A rank-one comparison for the transverse-field Ising model on an open ladder of three rungs

Each site has a spin ½ with Pauli matrices X, Y, Z, and a string is a product of these. Enclose the lowest eigenvalue E₀ of
  (a) H = −Z₁Z₂ − 2Z₁Z₃ − 2Z₂Z₄ − Z₃Z₄ − 2Z₃Z₅ − 2Z₄Z₆ − Z₅Z₆ − 6X₁ − 5X₂ − 6X₃ − 6X₄ − 5X₅ − 6X₆
  (b) H = Z₁Z₂ + 2Z₁Z₃ + 2Z₂Z₄ + Z₃Z₄ + 2Z₃Z₅ + 2Z₄Z₆ + Z₅Z₆ − 3X₁ − 3X₂ − 3X₃ − 3X₄ − 3X₅ − 3X₆
  (c) H = 2Z₁Z₂ + Z₁Z₃ + Z₂Z₄ + 2Z₃Z₄ + Z₃Z₅ + Z₄Z₆ + 2Z₅Z₆ − 5X₁ − 5X₂ − 5X₃ − 5X₄ − 5X₅ − 5X₆

Bounds, including intermediate ones, are rounded outwards (lower ones down, upper ones up). Percentages come from the rounded numbers as printed.

(a) Write H = T + V, with T the field. Flipping all spins changes neither. In the Z basis and in binary order from all up, with the first spin kept up, V = −11, −5, −5, −3, −1, −3, 5, −1, −1, 5, −3, −1, 5, 3, 3, −3, −5, 1, 1, 3, −3, −5, 3, −3, 5, 11, 3, 5, 3, 1, 1, −5. Adding the two minima gives E₀ ≥ −34 − 11 = −45.

By Perron–Frobenius the ground state is even under that flip, and an even excitation of T's ground state φ reverses at least two X's. In the even sector, T's lowest level is −34 and its next is Δ = 2(5 + 5) = 20 higher, so there T ≥ −14 − 20|φ⟩⟨φ|. With D = V + 21.02, this gives H + 35.02 ≥ D − Δ|φ⟩⟨φ|. As D is positive, the right side is nonnegative just when ⟨φ|D⁻¹|φ⟩ ≤ 1/Δ, and φ weights all configurations equally. Counting equal values of V together, 32⟨φ|D⁻¹|φ⟩ is
  1/10.02 + 5/16.02 + 6/18.02 + 4/20.02 + 4/22.02 + 6/24.02 + 5/26.02 + 1/32.02 ≤ 1.5996 ≤ 32/20,
which proves E₀ ≥ −35.02.

For an upper bound, take these blocks side by side (unnormalized, with Z = 1 on ↑):
  6|↑↑↑⟩ + 5|↑↑↓⟩ + 4|↑↓↑⟩ + 5|↑↓↓⟩ + 5|↓↑↑⟩ + 4|↓↑↓⟩ + 5|↓↓↑⟩ + 6|↓↓↓⟩ on sites 1, 3 and 5, with ⟨X₁⟩ = ⟨X₅⟩ = 50/51, ⟨Z₁⟩ = ⟨Z₃⟩ = ⟨Z₅⟩ = 0, ⟨X₃⟩ = 49/51, ⟨Z₁Z₃⟩ = ⟨Z₃Z₅⟩ = 10/51
  6|↑↑↑⟩ + 5|↑↑↓⟩ + 4|↑↓↑⟩ + 5|↑↓↓⟩ + 5|↓↑↑⟩ + 4|↓↑↓⟩ + 5|↓↓↑⟩ + 6|↓↓↓⟩ on sites 2, 4 and 6, with ⟨X₂⟩ = ⟨X₆⟩ = 50/51, ⟨Z₂⟩ = ⟨Z₄⟩ = ⟨Z₆⟩ = 0, ⟨X₄⟩ = 49/51, ⟨Z₂Z₄⟩ = ⟨Z₄Z₆⟩ = 10/51
A term's mean is the product of its parts' means in the blocks. This gives ⟨H⟩ = −2·(10/51) − 2·(10/51) − 2·(10/51) − 2·(10/51) − 6·(50/51) − 5·(50/51) − 6·(49/51) − 6·(49/51) − 5·(50/51) − 6·(50/51) = −104/3 ≤ −34.6666.

Hence −35.02 ≤ E₀ ≤ −34.6666, a gap of 53% of the trial energy's depth below the lowest level of the field alone (at −34). Numerically (uncertified) E₀ ≈ −34.8494, so the upper bound has 52% of the slack.

(b) Now V = 11, 5, 5, 3, 1, 3, −5, 1, 1, −5, 3, 1, −5, −3, −3, 3, 5, −1, −1, −3, 3, 5, −3, 3, −5, −11, −3, −5, −3, −1, −1, 5. Adding the two minima gives E₀ ≥ −18 − 11 = −29.

In the even sector, T's lowest level is −18 and its next is Δ = 2(3 + 3) = 12 higher, so there T ≥ −6 − 12|φ⟩⟨φ|. With D = V + 14, this gives H + 20 ≥ D − Δ|φ⟩⟨φ|. Then 32⟨φ|D⁻¹|φ⟩ is
  1/3 + 5/9 + 6/11 + 4/13 + 4/15 + 6/17 + 5/19 + 1/25 ≤ 2.6649 ≤ 32/12,
which proves E₀ ≥ −20.

For an upper bound, take these blocks side by side:
  3|↑↑↑⟩ + 4|↑↑↓⟩ + 6|↑↓↑⟩ + 4|↑↓↓⟩ + 4|↓↑↑⟩ + 6|↓↑↓⟩ + 4|↓↓↑⟩ + 3|↓↓↓⟩ on sites 1, 3 and 5, with ⟨X₁⟩ = ⟨X₅⟩ = 72/77, ⟨Z₁⟩ = ⟨Z₃⟩ = ⟨Z₅⟩ = 0, ⟨X₃⟩ = 68/77, ⟨Z₁Z₃⟩ = ⟨Z₃Z₅⟩ = −27/77
  3|↑↑↑⟩ + 4|↑↑↓⟩ + 6|↑↓↑⟩ + 4|↑↓↓⟩ + 4|↓↑↑⟩ + 6|↓↑↓⟩ + 4|↓↓↑⟩ + 3|↓↓↓⟩ on sites 2, 4 and 6, with ⟨X₂⟩ = ⟨X₆⟩ = 72/77, ⟨Z₂⟩ = ⟨Z₄⟩ = ⟨Z₆⟩ = 0, ⟨X₄⟩ = 68/77, ⟨Z₂Z₄⟩ = ⟨Z₄Z₆⟩ = −27/77
This gives ⟨H⟩ = 2·(−27/77) + 2·(−27/77) + 2·(−27/77) + 2·(−27/77) − 3·(72/77) − 3·(72/77) − 3·(68/77) − 3·(68/77) − 3·(72/77) − 3·(72/77) = −1488/77 ≤ −19.3246.

Hence −20 ≤ E₀ ≤ −19.3246, a gap of 51% of the trial energy's depth below the lowest level of the field alone (at −18). Numerically E₀ ≈ −19.7332, so the upper bound has 60% of the slack.

(c) Now V = 10, 4, 4, 6, 2, 0, −4, 2, 2, −4, 0, 2, 2, 0, 0, 6, 4, −2, −2, 0, 0, −2, −6, 0, −4, −10, −6, −4, 0, −2, −2, 4. Adding the two minima gives E₀ ≥ −30 − 10 = −40.

In the even sector, T's lowest level is −30 and its next is Δ = 2(5 + 5) = 20 higher, so there T ≥ −10 − 20|φ⟩⟨φ|. With D = V + 20.85, this gives H + 30.85 ≥ D − Δ|φ⟩⟨φ|. Then 32⟨φ|D⁻¹|φ⟩ is
  1/10.85 + 2/14.85 + 4/16.85 + 5/18.85 + 8/20.85 + 5/22.85 + 4/24.85 + 2/26.85 + 1/30.85 ≤ 1.5999 ≤ 32/20,
which proves E₀ ≥ −30.85.

For an upper bound, take these blocks side by side:
  4|↑↑⟩ + 5|↑↓⟩ + 5|↓↑⟩ + 4|↓↓⟩ on sites 1 and 2, with ⟨X₁⟩ = ⟨X₂⟩ = 40/41, ⟨Z₁⟩ = ⟨Z₂⟩ = 0, ⟨Z₁Z₂⟩ = −9/41
  4|↑↑⟩ + 5|↑↓⟩ + 5|↓↑⟩ + 4|↓↓⟩ on sites 3 and 4, with ⟨X₃⟩ = ⟨X₄⟩ = 40/41, ⟨Z₃⟩ = ⟨Z₄⟩ = 0, ⟨Z₃Z₄⟩ = −9/41
  4|↑↑⟩ + 5|↑↓⟩ + 5|↓↑⟩ + 4|↓↓⟩ on sites 5 and 6, with ⟨X₅⟩ = ⟨X₆⟩ = 40/41, ⟨Z₅⟩ = ⟨Z₆⟩ = 0, ⟨Z₅Z₆⟩ = −9/41
This gives ⟨H⟩ = 2·(−9/41) + 2·(−9/41) + 2·(−9/41) − 5·(40/41) − 5·(40/41) − 5·(40/41) − 5·(40/41) − 5·(40/41) − 5·(40/41) = −1254/41 ≤ −30.5853.

Hence −30.85 ≤ E₀ ≤ −30.5853, a gap of 45% of the trial energy's depth below the lowest level of the field alone (at −30). Numerically E₀ ≈ −30.8222, so the upper bound has 89% of the slack.